Dicke model of 5 qubits with a diamagnetic term and a direct dipole coupling

N = 5 qubits with Pauli matrices X, Y, Z couple to an untruncated mode through q = a + a† and y = ΣXᵢ/√N. In units of a's quantum,
H = a†a + 0.25ΣZᵢ + 0.25q² + qy + 0.1y².
Enclose the ground energy E over all spin sectors, and ⟨q²⟩.

Bounds are rounded outwards (lower ones down, upper ones up), and product states' energies are rounded up. Gaps come from the printed numbers.

With |A|² = A†A, a†a = |a − a†|²/4 + q²/4 − 1/2, so the commuting coordinates x = (q, y) have the potential xᵀKx/4, with K = [2, 2; 2, 0.4]. The qubits' splitting is Δ = 0.5. If their total spin were an oscillator (Holstein–Primakoff), the squared frequencies would be the eigenvalues of diag(1, 0.5)(K + diag(0, 0.5)), so z² − 2.45z − 1.1 = 0 and z ≈ −0.388, 2.84. A negative root means that ⟨X⟩ = 0 is unstable at large N, so there is no estimate. A product state with ⟨X⟩ = 0.955, and each mode in its best Gaussian state, gives E ≤ −1.9789. Ritz's method on 486 permutation-symmetric states about ⟨X⟩ = 0 gives E ≤ −2.0089, a gain of C ≈ 0.0300.

From below, subtract |A|²/4 for one operator A on each mode and each qubit, as if the ground state were a Gaussian in x.
For a: A = (a − a†) + 1.38q + 1.37y. Its commutator leaves (1.38 − 1)/2 = 0.19.
For a qubit: A = −icY + 1.27(X − y/√5) + (0.27q + 0.32y)/√5. Its own X has the weight 1.27 + (0.32 − 1.27)/5 = 1.08, so c = 0.5/1.08 ≈ 0.46296 makes the commutator supply 0.25Z. In the sum over the group, Σ(X − y/√N)² = N − y² and its cross terms cancel, so the group costs 5(c² + 1.27²)/4 ≤ 2.2841.
Let W's rows be the linear forms in x that end each A. What is left of K is
K + diag(0, 1.27²) − WᵀW = [0.0227, 0.023; 0.023, 0.0336].
That is positive semidefinite, with the nonzero pivots 0.023, 0.010, so E ≥ 0.19 − 2.2841 = −2.0941.

With more digits, and with parts of W left out:
restriction | lower bound | gap/C | time
no x in the mode's A (adiabatic) | −2.687 | 23 | 10 ms
W diagonal | −2.746 | 25 | 9 ms
no q in the qubits' A | −2.095 | 2.9 | 9 ms
no y in the mode's A | −2.633 | 21 | 9 ms
no restriction | −2.0787 | 2.3 | 10 ms

Re-optimized squares give H + 0.05q² ≥ −1.8512 and H − 0.05q² ≥ −2.3596. Subtracting E ≤ −2.0089 and dividing shows 3.154 ≤ ⟨q²⟩ ≤ 7.014 in the ground state, where a's vacuum has 1.

With one thing changed, and C taken afresh in each row:
change | product state's ⟨X⟩ | its energy | oscillator estimate | E | gap/C
mode–qubit couplings × 0.25 | 0 | −0.942893 | −0.974003 | [−0.973067, −0.972967] | 0.0033
× 0.5 | 0 | −0.94289 | −1.03629 | [−1.03690, −1.03639] | 0.0055
× 0.75 | 0.784 | −1.087 | unstable | [−1.268, −1.240] | 0.18
× 1.5 | 0.993 | −4.9926 | unstable | [−5.0343, −4.9973] | 7.9
× 2 | 0.998 | −9.3335 | unstable | [−9.3564, −9.3350] | 14
each N × 4 | 0.951 | −8.564 | unstable | [−8.652, −8.588] | 2.7
each N × 20 | 0.95 | −43.689 | unstable | [−43.773, −43.712] | 2.7